Temple's bound by hand for the lowest S level of charges −2, −1, +8 with masses 3, 2, ∞

Particles 1, 2 and 3 have charges −2, −1, +8 and masses 3, 2, ∞, and move in continuous space. With ħ = 1,
H = p₁²/6 + p₂²/4 − 16/r₁ − 8/r₂ + 2/r₁₂,
where r₁ and r₂ are measured from particle 3.
The S sector has L = 0 and even parity. Its continuum starts at E∞ = −384, the 1s energy of the pair (1, 3). Enclose its lowest level E₁ with a single exponential, relative to the binding energy B = E∞ − E₁.

Bounds are rounded outwards (lower ones down, upper ones up). Gaps and the final percentages come from the printed numbers.

The next level. Removing the positive term 2/r₁₂ lowers the first levels to −448 (1s1s), −400 (1s2s) and −391.111… (1s3s). On 1s1s and 1s2s, r₁₂ has the matrix D ≈ [0.1001, −0.03367; −0.03367, 0.3767], and by Cauchy–Schwarz 1/r₁₂ is at least the operator that is D⁻¹ on them and 0 elsewhere (Bazley's projection). Adding 2D⁻¹ to their energies gives [−427.401, 1.841; 1.841, −394.526], with eigenvalues −427.50 and −394.42. 1s3s and the higher states stay put, so, rounding down, E₂ ≥ −394.5. With no level in between, (H − E₁)(H + 394.5) ≥ 0, which is Temple's E₁ ≥ ⟨H⟩ − σ²/(−394.5 − ⟨H⟩) for a state with ⟨H⟩ < −394.5 and variance σ².

An uncorrelated function. Take φ = exp(−48r₁ − 13.5r₂), with θᵢ the angle at particle i:
Hφ/φ = −429.5625 − 1.25/r₂ + 2/r₁₂.
Here ⟨1/r₂⟩ = 13.5 and ⟨1/r₁₂⟩ ≈ 12.3418, so ⟨H⟩ ≈ −429.5625 − 16.8750 + 24.6836 = −421.7539, which rounds up to −421.75. Also ⟨1/r₁₂²⟩ ≈ 276.478, ⟨1/r₂²⟩ = 364.5 and ⟨1/(r₂r₁₂)⟩ = 425736/1681. The covariances of 1/r₂ and 1/r₁₂ are
[182.3, 86.65; 86.65, 124.2].
Weighted by the coefficients in Hφ/φ, the diagonal gives 284.8 + 496.8 and the cross terms −433.3, so σ² ≈ 348. Subtracting 348/27.25 gives −434.53 ≤ E₁ ≤ −421.75.

A correlated function. Take φ = exp(−48r₁ − 15r₂ + 1.15r₁₂):
Hφ/φ ≈ −440.801 − 0.5/r₂ + 25/(24r₁₂) + 18.4 cos θ₁ + 8.625 cos θ₂.
Here ⟨1/r₂⟩ ≈ 13.953, ⟨1/r₁₂⟩ ≈ 12.509, ⟨cos θ₁⟩ ≈ 0.28457 and ⟨cos θ₂⟩ ≈ 0.91063, so ⟨H⟩ ≈ −440.801 − 6.977 + 13.030 + 5.236 + 7.854 = −421.658, which rounds up to −421.65. The covariances of 1/r₂, 1/r₁₂, cos θ₁ and cos θ₂ are
[198.0, 89.25, 1.859, −1.424; 89.25, 124.7, −0.3306, −1.058; 1.859, −0.3306, 0.3090, −0.02204; −1.424, −1.058, −0.02204, 0.03936].
Weighted by the coefficients in Hφ/φ, the diagonal gives 50 + 135 + 105 + 3 and the cross terms −154, so σ² ≈ 139. Subtracting 139/27.15 gives −426.77 ≤ E₁ ≤ −421.65.

For scale, a separate calculation with 91 Hylleraas terms gives −422.0635 ≤ E₁ ≤ −422.0607, whose upper end gives B ≈ 38.1. These are several choices of exp(−αr₁ − βr₂ + γr₁₂), some tuned on a coarse grid:
choice | α, β, γ | E₁ ≤ | σ² | E₁ ≥ | gap/B
hydrogenic | 48, 16, 0 | −419.50 | 644 | −445.3 | 0.68
tuned for ⟨H⟩ at γ = 0 | 48, 13, 0 | −421.86 | 354.3 | −434.81 | 0.34
tuned for Temple at γ = 0 | 48, 13.5, 0 | −421.75 | 348 | −434.53 | 0.34
tuned for ⟨H⟩ | 48, 13.5, 0.7 | −421.97 | 185 | −428.71 | 0.18
tuned for Temple | 48, 15, 1.15 | −421.65 | 139 | −426.77 | 0.13
exact cusps | 48, 16, 2.4 | −421.19 | 432 | −437.38 | 0.42

One more term, ψ = (1 + t f) exp(−48r₁ − 15r₂ + 1.15r₁₂), with t chosen for the lower bound:
f | t | E₁ ≤ | σ² | E₁ ≥ | gap/B
r₁₂² | −1.9 | −421.417 | 116.4 | −425.75 | 0.11
r₁r₂ cos θ₃ | 5.4 | −421.72 | 93.0 | −425.14 | 0.090
r₂² | 7.9 | −421.847 | 117.2 | −426.14 | 0.11
The table leaves out f = r₁₂, (r₁ − r₂)², r₁r₂, r₁, r₂ and (r₁₂ − r₂), each of which removes under 3% of the lower bound's error. For f = r₁r₂ cos θ₃, in Lehmann's form, E₁ ≥ −394.5 + ‖(H + 394.5)ψ‖²/⟨ψ|H + 394.5|ψ⟩ ≈ −394.5 − (876.3 − 15.64t + 1.423t²)/(27.16 + 0.02266t − 0.002720t²), which at t = 5.4 is at least −425.14.

Measured from −422.0607, that function's upper bound is 0.89% of B higher and its lower bound 8.1% lower, against 68% without repulsion. Bazley's small matrix itself gives E₁ ≥ −427.6, which is 15% lower.